The ⁵L terms of h⁶ with a reversed quadrupole force: a test of Hund's first rule by pair counting

Six electrons occupy the 22 states of one l = 5 shell, without spin–orbit coupling. With n_λ the number of pairs of orbital angular momentum λ,
H = 100 n₀ − 84 n₁ − 49 n₂ − 72 n₃ − 14 n₄ − 6 n₅ + 49 n₆ + 41 n₇ + 59 n₈ − 18 n₉ − 39 n₁₀,
scaled and rounded from Coulomb repulsion on a sphere's surface, with the monopole part dropped and the quadrupole part reversed. Bound E, the lowest of the 26 ⁵L terms, and compare it with the term that Hund's rules pick.

Bounds are rounded outwards (lower ones down, upper ones up), the certificate's collected terms down, and the distance to Hund's term down. Gaps and percentages come from the printed numbers.

Hund's term ⁷U occurs once and contains the determinant with m = 5, 4, 3, 2, 1, 0 up. That has n₁ = 3/11, n₃ ≈ 1.04, n₅ = 7/3, n₇ ≈ 4.25 and n₉ ≈ 7.10, so, from the unrounded numbers, E(⁷U) ≈ −65.56.

Minimizing ⟨H⟩ over mean n_λ ≥ 0, under conditions that every state obeys, bounds E from below. Of the 15 pairs, spin 2 makes Y = n₁ + n₃ + n₅ + n₇ + n₉ = S(S + 1)/2 + 3·6·4/8 = 12 triplets. L = 8 fixes X = 2 n₁ + 6 n₂ + 12 n₃ + 20 n₄ + 30 n₅ + 42 n₆ + 56 n₇ + 72 n₈ + 90 n₉ + 110 n₁₀ at 72 + 6·4·30 = 792. So E ≥ −796.5, at n₁ = 309/44, n₉ = 219/44 and n₁₀ = 3. The squares of the charge and spin multipoles of rank k ≤ 10 can't be negative: G_k = 6 + 2 Σ R_k n_λ ≥ 0 and G′_k = 18 + 2 (Σ_(λ odd) − 3 Σ_(λ even)) R_k n_λ ≥ 0, with the 6j symbol R_k = 11(−1)^λ{5 5 λ; 5 5 k}. With v particles unpaired (the seniority), the quasi-spin Casimir gives n₀ = (6 − v)(18 − v)/44. The levels divide into 3 with v = 4 and 23 with v = 6, so n₀ ≤ 7/11.

Each step imposes the violated condition that raises the bound most. Only the closest runners-up are named, and bounds come from the unrounded minima.
1. G₁₀ = 6 + (352716 n₀ − 293930 n₁ + 203490 n₂ − 116280 n₃ + 54264 n₄ − 20349 n₅ + 5985 n₆ − 1330 n₇ + 210 n₈ − 21 n₉ + n₁₀)/176358 is −5.71 there. Imposing G₁₀ ≥ 0 gives E ≥ −765.2, at n₁ ≈ 0.840, n₃ ≈ 6.97, n₉ ≈ 4.18 and n₁₀ = 3. In its place, G′₁ (which was −5.6) would give −769.1, G₃ (which was −7.9) would give −771.8 and G′₃ (which was −3.8) would give −784.7.
2. G′₁ = 18 + (90 n₀ − 29 n₁ + 81 n₂ − 24 n₃ + 60 n₄ − 15 n₅ + 27 n₆ − 2 n₇ − 18 n₈ + 15 n₉ − 75 n₁₀)/15 is −5.60 there. Imposing G′₁ ≥ 0 gives E ≥ −744.6, at n₁ ≈ 1.73, n₂ = 21/52, n₃ ≈ 5.43, n₉ ≈ 4.84 and n₁₀ = 135/52.
3. G₃ = 6 − (2730 n₀ + 2184 n₁ + 1232 n₂ + 129 n₃ − 805 n₄ − 1260 n₅ − 1036 n₆ − 168 n₇ + 924 n₈ + 1260 n₉ − 900 n₁₀)/1365 is −0.40 there. Imposing G₃ ≥ 0 gives E ≥ −743.4, at n₁ ≈ 1.48, n₂ = 21/52, n₃ ≈ 5.71, n₉ ≈ 4.81 and n₁₀ = 135/52.
Now all 20 hold. For a certificate, subtract the conditions with rounded multipliers, collect terms, and give all 15 pairs the lowest coefficient:
H ≥ H − 5.08 G′₁ − 3.15 G₃ − 6.65 (Y − 12) − 0.557 (X − 792)
≥ 410.604 + 75.820 n₀ − 76.903 n₁ − 76.931 n₂ − 76.909 n₃ − 47.318 n₄ − 27.188 n₅ + 14.071 n₆ + 3.447 n₇ + 27.124 n₈ − 76.953 n₉ − 76.947 n₁₀
≥ 410.604 − 15·76.953 ≥ −743.7. The unrounded certificate, which isn't printed, proves the stronger −743.4.

The best ⁵L vector in 151 determinants, with n_λ ≈ 0.04, 1.53, 0.62, 2.47, 0.32, 2.14, 0.03, 1.52, 0.28, 4.33, 1.71, gives E ≤ −415.0. Its excess of 328.7 over −743.7 comes from the certificate's terms (multiplier times value in the unrounded state), led by 80.4·1.52 for n₇ (37%), 49.765·2.14 for n₅ (32%), 5.08·9.08 for G′₁ (14%), 104.077·0.282 for n₈ (9%) and 29.635·0.323 for n₄ (3%). The linear program (5 ms) leaves a gap of 94% of 349.4, that vector's distance to ⁷U. For O cubic in the fermion operators, O†O + OO† ≥ 0 has no three-body part. These T1 and T2 conditions (0.2 s) raise the bound to −577.1 (gap 46%).
So −511.6 ≤ E − E(⁷U) ≤ −349.4, with the lower bound from the run with T1 and T2, whose own certificate isn't printed. The trial state proves that ⁷U isn't the ground term.

Lower and upper bounds on the lowest term of each of these types, measured from ⁷U:
term | how many | linear program | + T1, T2 | at most
⁵G | 23 | −706.4 | −543.1 | −338.3
⁵H | 23 | −701.1 | −537.5 | −323.8
⁵I | 26 | −694.6 | −530.3 | −300.2
⁵K | 24 | −686.8 | −521.8 | −287.4
⁵L | 26 | −677.9 | −511.6 | −349.4
⁵M | 21 | −667.9 | −498.9 | −320.5
⁵N | 21 | −656.7 | −483.2 | −281.7
⁵O | 17 | −644.5 | −465.6 | −258.3
⁵Q | 15 | −631.1 | −446.0 | −212.0